The spectral gap from a supersymmetric partner

(a) On the line let W = −(1/2)e^(−2x) − (1/2)e^(−x) + 6 and H₋ = −d²/dx² + W² − W′. Its gap Δ is the slowest relaxation rate of the diffusion dX = −2W(X)dt + √2·dB. Bound Δ.
(b) As in (a), with W = −e^(−2x) − (1/2)e^(−x) + 6.

Bounds are rounded outwards (lower ones down, upper ones up). Percentages come from the rounded numbers as printed.

(a) With Q = d/dx + W, H₋ = Q†Q annihilates the normalizable exp(−∫W). QQ† has the same spectrum without that zero, so Δ is the lowest level of H = QQ† = −d²/dx² + V, with V = W² + W′. Put y = e^(−x) > 0, so that y′ = −y and V = y⁴/4 + y³/2 − 19y²/4 − 11y/2 + 36.

The Bakry–Émery bound Δ ≥ inf 2W′ says nothing, as 2W′ = 2y² + y gets down to 0.

For real w(x), integrating ‖ψ′ + wψ‖² by parts gives H = A†A + U, with A = d/dx + w and U = V + w′ − w². As A†A ≥ 0, Δ ≥ inf U, and a number lies under U if the difference can be written with no negative term.

With w = ay², U = (1/4 − a²)y⁴ + y³/2 − (2a + 19/4)y² − 11y/2 + 36, and inf U is largest near a = −0.134. For w = −y²/4,
  w′ = y²/2 and w² = y⁴/16
  U = 3y⁴/16 + y³/2 − 17y²/4 − 11y/2 + 36
  U − 9 = 3y⁴/16 + y³/2 − 17y²/4 − 11y/2 + 27 = y(y − 3)²(3y/16 + 13/8) + (61/16)(y − 161/61)² + 431/976 ≥ 0
so Δ ≥ 9.

With w = by² + a, U = (1/4 − b²)y⁴ + y³/2 − (2ab + 2b + 19/4)y² − 11y/2 + 36 − a², and inf U is largest near a = 3.02 and b = −0.500. For w = 3 − y²/2,
  w′ = y² and w² = y⁴/4 − 3y² + 9
  U = y³/2 − 3y²/4 − 11y/2 + 27
  U − 49/3 = y³/2 − 3y²/4 − 11y/2 + 32/3 = (y − 5/2)²(y/2 + 53/32) + (3/32)(y − 11/6)² ≥ 0
so Δ ≥ 49/3 > 16.33.

No orthogonality is needed for an upper bound on the partner. Take ψ = φ = y⁷ e^(−3y), so that ψ′/φ = 3y − 7. Averaging over the normalized φ², ⟨yⁿ⁺¹⟩/⟨yⁿ⟩ = (n + 14)/6, so ⟨y⟩ = 7/3, ⟨y²⟩ = 35/6, ⟨y³⟩ = 140/9 and ⟨y⁴⟩ = 1190/27. Then
  kinetic = ⟨9y² − 42y + 49⟩ = 105/2 − 98 + 49 = 7/2
  potential = ⟨y⁴/4 + y³/2 − 19y²/4 − 11y/2 + 36⟩ = 595/54 + 70/9 − 665/24 − 77/6 + 36 = 3079/216
and Δ ≤ 7/2 + 3079/216 = 3835/216 < 17.76.

So 16.33 ≤ Δ ≤ 17.76, a gap of 8.1% of Δ itself. Numerically (uncertified) Δ ≈ 17.666. On the same scale the lower bounds 9.00 and 16.33 miss it by 49% and 7.6%, and the upper by 0.53%.

(b) Put y = e^(−x) > 0, so that y′ = −y and V = y⁴ + y³ − 39y²/4 − 11y/2 + 36.

The Bakry–Émery bound Δ ≥ inf 2W′ says nothing, as 2W′ = 4y² + y gets down to 0.

With w = ay², U = (1 − a²)y⁴ + y³ − (2a + 39/4)y² − 11y/2 + 36, and inf U is largest near a = −0.247. For w = −y²/4,
  w′ = y²/2 and w² = y⁴/16
  U = 15y⁴/16 + y³ − 37y²/4 − 11y/2 + 36
  U − 65/6 = 15y⁴/16 + y³ − 37y²/4 − 11y/2 + 151/6 = y(y − 2)²(15y/16 + 19/4) + 6(y − 49/24)² + 5/32 ≥ 0
so Δ ≥ 65/6 > 10.83.

With w = by² + a, U = (1 − b²)y⁴ + y³ − (2ab + 2b + 39/4)y² − 11y/2 + 36 − a², and inf U is largest near a = 3.28 and b = −1.00. For w = 10/3 − y²,
  w′ = 2y² and w² = y⁴ − 20y²/3 + 100/9
  U = y³ − 13y²/12 − 11y/2 + 224/9
  U − 69/4 = y³ − 13y²/12 − 11y/2 + 275/36 = y(y − 5/3)² + (9/4)(y − 149/81)² + 37/1458 ≥ 0
so Δ ≥ 69/4 = 17.25.

Take ψ = φ = y⁷ e^(−4y), so that ψ′/φ = 4y − 7. Averaging over the normalized φ², ⟨yⁿ⁺¹⟩/⟨yⁿ⟩ = (n + 14)/8, so ⟨y⟩ = 7/4, ⟨y²⟩ = 105/32, ⟨y³⟩ = 105/16 and ⟨y⁴⟩ = 1785/128. Then
  kinetic = ⟨16y² − 56y + 49⟩ = 105/2 − 98 + 49 = 7/2
  potential = ⟨y⁴ + y³ − 39y²/4 − 11y/2 + 36⟩ = 1785/128 + 105/16 − 4095/128 − 77/8 + 36 = 953/64
and Δ ≤ 7/2 + 953/64 = 1177/64 < 18.40.

So 17.25 ≤ Δ ≤ 18.40, a gap of 6.3% of Δ itself. Numerically (uncertified) Δ ≈ 18.271. On the same scale the lower bounds 10.83 and 17.25 miss it by 41% and 5.6%, and the upper by 0.71%.